Combining N-representability conditions on a budget: 8 electrons in 7 orbitals of the cation [CH2+]OC

The cation C₂H₅O⁺ (SMILES [CH2+]OC, with its heavy atoms numbered from the left). Bond lengths in Å: C1–O 1.23; O–C3 1.41; C3–H8 1.10. We keep 8 electrons in 7 localized RHF/6-31G orbitals, and freeze the other 16. Filled in the mean field: 1 = σ(O–C3), 2 = sp(O), 3 = σ(C3–H8), 4 = π(C1–O). Empty: 5 = π*(C1–O), 6 = σ*(O–C3), 7 = σ*(C3–H8).

H = Σ h_pq E_pq + ½ Σ (pq|rs)(E_pq E_rs − δ_qr E_ps), where E_pq = a_p†a_q + b_p†b_q, and a and b annihilate up and down electrons. Our bounds are for this finite model, defined by these rounded integrals, with h_pq = h_qp, (pq|rs) = (qp|rs) = (rs|pq) and all others zero. Repulsion integrals under 15 were replaced by their mean field. All energies are in millihartree.
h11 = −5281, h22 = −4888, h33 = −3474, h44 = −4419, h55 = −3099, h66 = −3709, h77 = −2551, h12 = −218, h13 = −101, h16 = −572, h17 = −42, h23 = −29, h26 = −104, h34 = −85, h35 = −33, h36 = 189, h37 = −310, h45 = 843, h47 = 48, h57 = −72, h67 = 74
(11|11) = 849, (11|22) = 626, (11|33) = 388, (11|44) = 595, (11|55) = 416, (11|66) = 671, (11|77) = 379, (22|22) = 904, (22|33) = 281, (22|44) = 638, (22|55) = 445, (22|66) = 500, (22|77) = 273, (33|33) = 692, (33|44) = 270, (33|55) = 218, (33|66) = 465, (33|77) = 636, (44|44) = 639, (44|55) = 496, (44|66) = 464, (44|77) = 263, (55|55) = 558, (55|66) = 337, (55|77) = 212, (66|66) = 653, (66|77) = 452, (77|77) = 637
(12|12) = 42, (14|14) = 52, (15|15) = 20, (16|16) = 164, (24|24) = 57, (25|25) = 25, (26|26) = 26, (36|36) = 30, (37|37) = 158, (45|45) = 137, (46|46) = 17, (67|67) = 25
(11|12) = 21, (11|16) = 131, (11|26) = 32, (11|34) = 15, (11|36) = −40, (11|37) = 83, (11|45) = −165, (11|57) = 16, (11|67) = −23, (22|12) = 42, (22|16) = 171, (22|36) = −30, (22|37) = 35, (22|45) = −182, (22|47) = −27, (22|57) = 18, (22|67) = −20, (33|16) = −78, (33|17) = 21, (33|26) = 20, (33|35) = 33, (33|45) = −44, (33|47) = 15, (44|16) = 145, (44|36) = −25, (44|37) = 37, (44|45) = −128, (44|47) = −24, (44|57) = 15, (55|16) = 85, (55|35) = −23, (55|36) = −15, (55|37) = 26, (55|45) = 30, (55|47) = −17, (66|26) = 31, (66|36) = −23, (66|37) = 113, (66|45) = −116, (77|16) = −76, (77|17) = 17, (77|26) = 19, (77|35) = 30, (77|37) = −25, (77|45) = −43, (77|47) = 16
(12|26) = 26, (12|45) = −19, (13|36) = −16, (14|15) = −31, (14|24) = 27, (14|25) = −19, (14|46) = 24, (14|56) = −18, (15|24) = −18, (15|46) = −15, (16|37) = −33, (16|45) = −63, (16|47) = −15, (24|25) = −36, (36|67) = 24

What is the best lower bound on the energy E of the lowest singlet that we can find, if the conditions that we add to P, Q and G may cost 1000 in all? The variational 2-RDM (two-electron reduced density matrix) lower bound, or bootstrap, is a semidefinite program. Its unknowns are the one- and two-body moments (expectation values), and it minimizes ⟨H⟩ under conditions that the true state meets. The moments that it finds, the minimizer, need not be those of any state. They can be taken real, and averaged over spin rotations. We start with the sum rules ⟨N⟩ = 8, ⟨E_pq N⟩ = 8⟨E_pq⟩ and ⟨S²⟩ = 0, and with ⟨O†O⟩ ≥ 0 for every O that removes two electrons (the P condition), adds two (Q) or moves one (G).

For orbital 1, say, α1 = a1†a1, β1 = b1†b1, α1′ = 1 − α1, n1 = E11, m1 = 2 − n1, S1 is its spin, and z1, s1 and d1 project on zero, single and double occupation. A configuration lists the number of electrons in each orbital. The upper bound comes from a trial state, here the lowest singlet eigenvector, at −22206.237. Its main configurations, with their weights rounded down, are 2222000 95.6%, 2220200 2.0%, 2202002 0.80%, 0222020 0.48%, 2221100 0.38%, 1221110 0.34%. Numbers are computed in floating point unless they are called proved. Proved bounds are rounded outwards. Unproved energies and gains can be off by 1 in their last digit, as we round them so that they add up. Working uses the printed numbers, an expectation value given without working uses the unrounded moments, and a 0 may be a small number rounded.

P, Q and G give −22209.926, which leaves a gap of 3.689. We show a few of the moments, rounded, in units of 10⁻⁴. We mostly pick ones that differ a lot from the trial state's, or that a test below depends on.
moment | meaning | trial state | minimizer
d6 | σ*(O–C3) doubly occupied | 57 | 77
m3m4 | holes in σ(C3–H8) times holes in π(C1–O) | 11 | 170
m3n5 | holes in σ(C3–H8) times electrons in π*(C1–O) | 13 | 192
m3n6 | holes in σ(C3–H8) times electrons in σ*(O–C3) | 20 | 184
m3n7 | holes in σ(C3–H8) times electrons in σ*(C3–H8) | 343 | 365
S4·S6 | spin correlation of π(C1–O) and σ*(O–C3) | 9 | 18
E61² | a pair from σ(O–C3) to σ*(O–C3) | −1400 | −1539
Against the trial state, the minimizer changes the terms of H that move no electrons by +5.93. Among the others, it saves most on moving a pair from σ(O–C3) to σ*(O–C3) (−2.28), then a pair from π(C1–O) to π*(C1–O) (−1.44), then a pair from σ(C3–H8) to σ*(O–C3) (−1.02).
With K = n5 + n6 + n7 electrons excited, ⟨K(K − 1)⟩/⟨K⟩ would be 1 for double excitations alone. It is 0.99 in the trial state and 1.78 in the minimizer, whose excitations come in larger bunches.

Erdahl's T1 condition is ⟨O†O + OO†⟩ ≥ 0 for any sum O of products of three annihilators. The three-body terms cancel. T2 is like T1, but for products of a creator followed by two annihilators. The negative eigenvalues of the whole T1 matrix, over spin orbitals, add up to −1006 in those units, with most weight on products of the orbitals 367 (11%), 145 (10%), 146 (9%) and 357 (8%). Those of T2 add up to −5099, led by 1†37 (3%), 5†45 (3%), 6†45 (3%) and 6†16 (2%).

To find the numbered tests, we scan thousands of simple inequalities at the minimizer, and pick a few that it breaks, favouring short ones with a large estimated gain.

(1) An odd number of electrons in σ(C3–H8), σ*(O–C3) and σ*(C3–H8) leaves a net spin. With Y = m3 − n6 − n7 + 1 and T = S3 − S6 + S7, Y + 2Tz is odd, so its square is at least 1, and averaging over rotations gives 3Y² + 4T² ≥ 3.
⟨Y²⟩ = ⟨1 + 3 m3 − n6 − n7 + 2 z3 + 2 d6 + 2 d7 − 2 m3n6 − 2 m3n7 + 2 n6n7⟩ = 10000 + 3(201) − 192 − 186 + 2(96) + 2(77) + 2(87) − 2(184) − 2(365) + 2(120) = 9887
⟨T²⟩ = ⟨¾ s3 + ¾ s6 + ¾ s7 − 2 S3·S6 + 2 S3·S7 − 2 S6·S7⟩ = ¾(8) + ¾(39) + ¾(12) − 2(0) + 2(−3) − 2(4) ≈ 30
⟨3Y² + 4T² − 3⟩ = 3(9887) + 4(30) − 30000 = −219, which is impossible. The trial state gives 38. Mixing in 219/257 ≈ 85% of the trial state would repair it, so alone it can close at most that much of the gap.

(2) The spin of π(C1–O) can couple to σ*(O–C3) only while that holds one electron, and S4·S6 is −¾ in a singlet and ¼ in a triplet. So S4·S6 ≤ ¼ s6.
⟨¼ s6 − S4·S6⟩ = ¼(39) − 18 = −8.25, which is impossible. The trial state gives 2.6.

(3) The spin of σ*(O–C3) can't pair fully with σ(O–C3) and π*(C1–O) at once. They have spin j ≤ 1, and its product with a spin ½ is at least −(j + 1)/2. So S6·(S1 + S5) ≥ −s6.
⟨s6 + S1·S6 + S5·S6⟩ = 39 + (−31) + (−20) = −12, which is impossible. The trial state gives 3.3.

(4) W = S1·S6 − S4·S6 vanishes unless σ*(O–C3) has an unpaired electron. If only orbital 1 has one too, W ≥ −¾, and if only 4 has, W ≥ −¼. If both have, W is 0 in the quartet and ±½√3 in the doublets. So, rounding down, W ≥ −⅞ s6.
⟨⅞ s6 + S1·S6 − S4·S6⟩ = ⅞(39) + (−31) − 18 ≈ −14.9, which is impossible. The trial state gives 5.2. So alone it can close at most 14.9/20.1 ≈ 74% of the gap.

T2′ extends T2 by letting each of its two squares add its own single annihilators, on any of the same orbitals, to O. Three sets in braces give the orbitals for each of O's three factors. Doublet or quartet limits O to that spin. We can ask that a few orbitals have a positive reduced density matrix, with only the electron numbers and spins that the other orbitals can complete. Its higher moments are new unknowns, shared with any other condition on those orbitals.
A condition's cost is its number of Lagrange multipliers: one for an equation or inequality, and r(r + 1)/2 for each spin block with r rows, which makes 3724 for P, Q and G. Its least eigenvalue is that of its matrix at the current minimizer, in the moments' units, with a row for each distinct product of operators. Its gain is the rise in the bound when we add it and solve again. A density matrix has a row for each allowed state. Higher moments are chosen to make the least eigenvalue as large as possible, even where kept conditions share them.
These are the candidates, each tried on its own. Some come from the tests. The others are of types drawn at random, with any orbitals picked from many choices for a large estimated gain, at this minimizer or at the one with another candidate added.
condition | cost | least eigenvalue | gain
(a) (1) alone | 1 | – | 0.162
(b) (4) alone | 1 | – | 0.136
(c) density matrix of {3,5,7} | 105 | −1.4 | 0.268
(d) T1 on {1,6}{3,7}{4,6,7} | 246 | −16 | 0.458
(e) density matrices of {1,3,7}, {1,5,6} and {4,5,6} | 315 | −3.7 | 1.182
(f) T2′ on {5,6}†{1,4}{5,6} | 336 | −25 | 0.655
(g) T2′ on {1,3,5,7}†{7}{1,3} | 336 | −11 | 0.210
(h) doublet T1 on {3,5,6}{1,3,5,6}{3,4,5,6} | 528 | −23 | 0.544

Do the gains add? We try some pairs.
conditions | cost | sum of their gains | gain together
(a) and (c) | 106 | 0.430 | 0.416
(a) and (d) | 247 | 0.620 | 0.458
(a) and (e) | 316 | 1.344 | 1.182
(a) and (g) | 337 | 0.372 | 0.228
(b) and (f) | 337 | 0.791 | 0.655
(b) and (h) | 529 | 0.680 | 0.592
(c) and (d) | 351 | 0.726 | 0.747
(d) and (f) | 582 | 1.113 | 0.944
(e) and (f) | 651 | 1.837 | 1.352
(e) and (g) | 651 | 1.392 | 1.236
(e) and (h) | 843 | 1.726 | 1.461
(f) and (h) | 864 | 1.199 | 0.852
Of these pairs, (e) and (f) overlap most, by 0.485. (c) and (d) help each other most, by 0.021.

These are all the combinations that fit the budget and leave no room for another candidate.
conditions | cost | sum of their gains | gain together
(a), (b), (c), (d) and (e) | 668 | 2.206 | 1.507
(a), (b), (c), (d) and (f) | 689 | 1.679 | 1.093
(a), (b), (c), (d) and (g) | 689 | 1.234 | 0.807
(a), (b), (c), (d) and (h) | 881 | 1.568 | 1.207
(a), (b), (c), (e) and (f) | 758 | 2.403 | 1.504
(a), (b), (c), (e) and (g) | 758 | 1.958 | 1.396
(a), (b), (c), (e) and (h) | 950 | 2.292 | 1.574
(a), (b), (c), (f) and (g) | 779 | 1.431 | 0.864
(a), (b), (c), (f) and (h) | 971 | 1.765 | 1.026
(a), (b), (c), (g) and (h) | 971 | 1.320 | 0.961
(a), (b), (d), (e) and (f) | 899 | 2.593 | 1.405
(a), (b), (d), (e) and (g) | 899 | 2.148 | 1.322
(a), (b), (d), (f) and (g) | 920 | 1.621 | 0.965
(a), (b), (e), (f) and (g) | 989 | 2.345 | 1.388
We keep (a), (b), (c), (e) and (h). Adding up the separate gains would have chosen (a), (b), (d), (e) and (f), and lost 0.169.

The gap is now 2.115. What is still wrong with the minimizer? The unit is now 10⁻⁵.
moment | meaning | trial state | minimizer
m3m4 | holes in σ(C3–H8) times holes in π(C1–O) | 112 | 621
m3n5 | holes in σ(C3–H8) times electrons in π*(C1–O) | 133 | 648
m3n6 | holes in σ(C3–H8) times electrons in σ*(O–C3) | 204 | 776
m4n5 | holes in π(C1–O) times electrons in π*(C1–O) | 8986 | 9495
E51E64 | electrons from σ(O–C3) to π*(C1–O) and from π(C1–O) to σ*(O–C3) | −616 | −3
Against the trial state, the minimizer changes the terms of H that move no electrons by +4.92. Among the others, it saves most on moving two electrons from σ(O–C3) and π(C1–O) to π*(C1–O) and σ*(O–C3) (−0.95), then two electrons from σ(O–C3) and π(C1–O) to σ*(O–C3) and σ*(C3–H8) (−0.79), then a pair from σ(O–C3) to σ*(O–C3) (−0.69).
⟨K(K − 1)⟩/⟨K⟩ is 1.24, against 0.99 in the trial state.

The negative eigenvalues of T1 add up to −3405, led by 367 (12%), 347 (10%), 457 (8%) and 136 (8%). Those of T2 add up to −17310, led by 4†45 (3%), 6†45 (3%), 5†45 (3%) and 7†67 (2%).

(5) This tests the amplitude for moving an electron from σ(O–C3) to σ(C3–H8) with the T1 operators u = a3a5a7 and v = a1a5a7, writing (u,v) for ⟨u†v + vu†⟩.
(u,u) = ⟨α3α5α7 + α3′α5′α7′⟩ = ⟨½ m3 − ¼ m3n5 − ¼ m3n7 + ¼ n5n7 + ⅓ S3·S5 + ⅓ S3·S7 + ⅓ S5·S7⟩ = ½(1993) − ¼(648) − ¼(3574) + ¼(387) + ⅓(−50) + ⅓(−48) + ⅓(−15) ≈ 0.1
(v,v) = ⟨α1α5α7 + α1′α5′α7′⟩ = ⟨½ m1 − ¼ m1n5 − ¼ m1n7 + ¼ n5n7 + ⅓ S1·S5 + ⅓ S1·S7 + ⅓ S5·S7⟩ = ½(1663) − ¼(770) − ¼(255) + ¼(387) + ⅓(99) + ⅓(−4) + ⅓(−15) ≈ 699
(u,v) = ⟨−a3†a1 + a3†a1α5 + a3†a1α7⟩ = ⟨−½ E31 + ⅙ E31n5 + ⅙ E31n7 − ⅙ E51E35 − ⅙ E71E37⟩ = −½(329) + ⅙(101) + ⅙(165) − ⅙(−74) − ⅙(−78) ≈ −95
For O = 11u + v, (O,O) = 121(0.1) + 699 + 22(−95) ≈ −1379, which is impossible. The trial state gives 2721.

(6) An odd number of electrons in π(C1–O), π*(C1–O) and σ*(C3–H8) leaves a net spin. With Y = m4 − n5 − n7 + 1 and T = S4 + S5 + S7, Y + 2Tz is odd, so 3Y² + 4T² ≥ 3.
⟨Y²⟩ = ⟨1 + 3 m4 − n5 − n7 + 2 z4 + 2 d5 + 2 d7 − 2 m4n5 − 2 m4n7 + 2 n5n7⟩ = 100000 + 3(5142) − 5375 − 1834 + 2(2156) + 2(2249) + 2(868) − 2(9495) − 2(547) + 2(387) = 99453
⟨T²⟩ = ⟨¾ s4 + ¾ s5 + ¾ s7 + 2 S4·S5 + 2 S4·S7 + 2 S5·S7⟩ = ¾(831) + ¾(877) + ¾(99) + 2(−505) + 2(−51) + 2(−15) ≈ 213
⟨3Y² + 4T² − 3⟩ = 3(99453) + 4(213) − 300000 = −789, which is impossible. The trial state gives 788.

Leaving out each addition in turn would lose 0.000, 0.000, 0.113, 0.647 and 0.178. So (1), for one, could now be dropped. For comparison, P, Q and G would leave 1.253 with all of T1 at a cost of 6958, or 0.084 with all of T2′ at a cost of 74781.

For the conditions that we kept, the Lagrange multipliers write H as a constant plus terms with nonnegative expectation values (a sum-of-squares certificate, too long to print). Rounding them and the trial state, checking in exact arithmetic and rounding the result outwards proves −22208.352 ≤ E ≤ −22206.236.
Evaluating the certificate in the trial state shows where the remaining gap is, rounded so as to add up: 0.129 in P, 0.372 in Q, 1.106 in G, 0.100 in the density matrix of {3,5,7}, 0.256 in the density matrices of {1,3,7}, {1,5,6} and {4,5,6} and 0.152 in doublet T1 on {3,5,6}{1,3,5,6}{3,4,5,6}. The other conditions have under 0.001 each.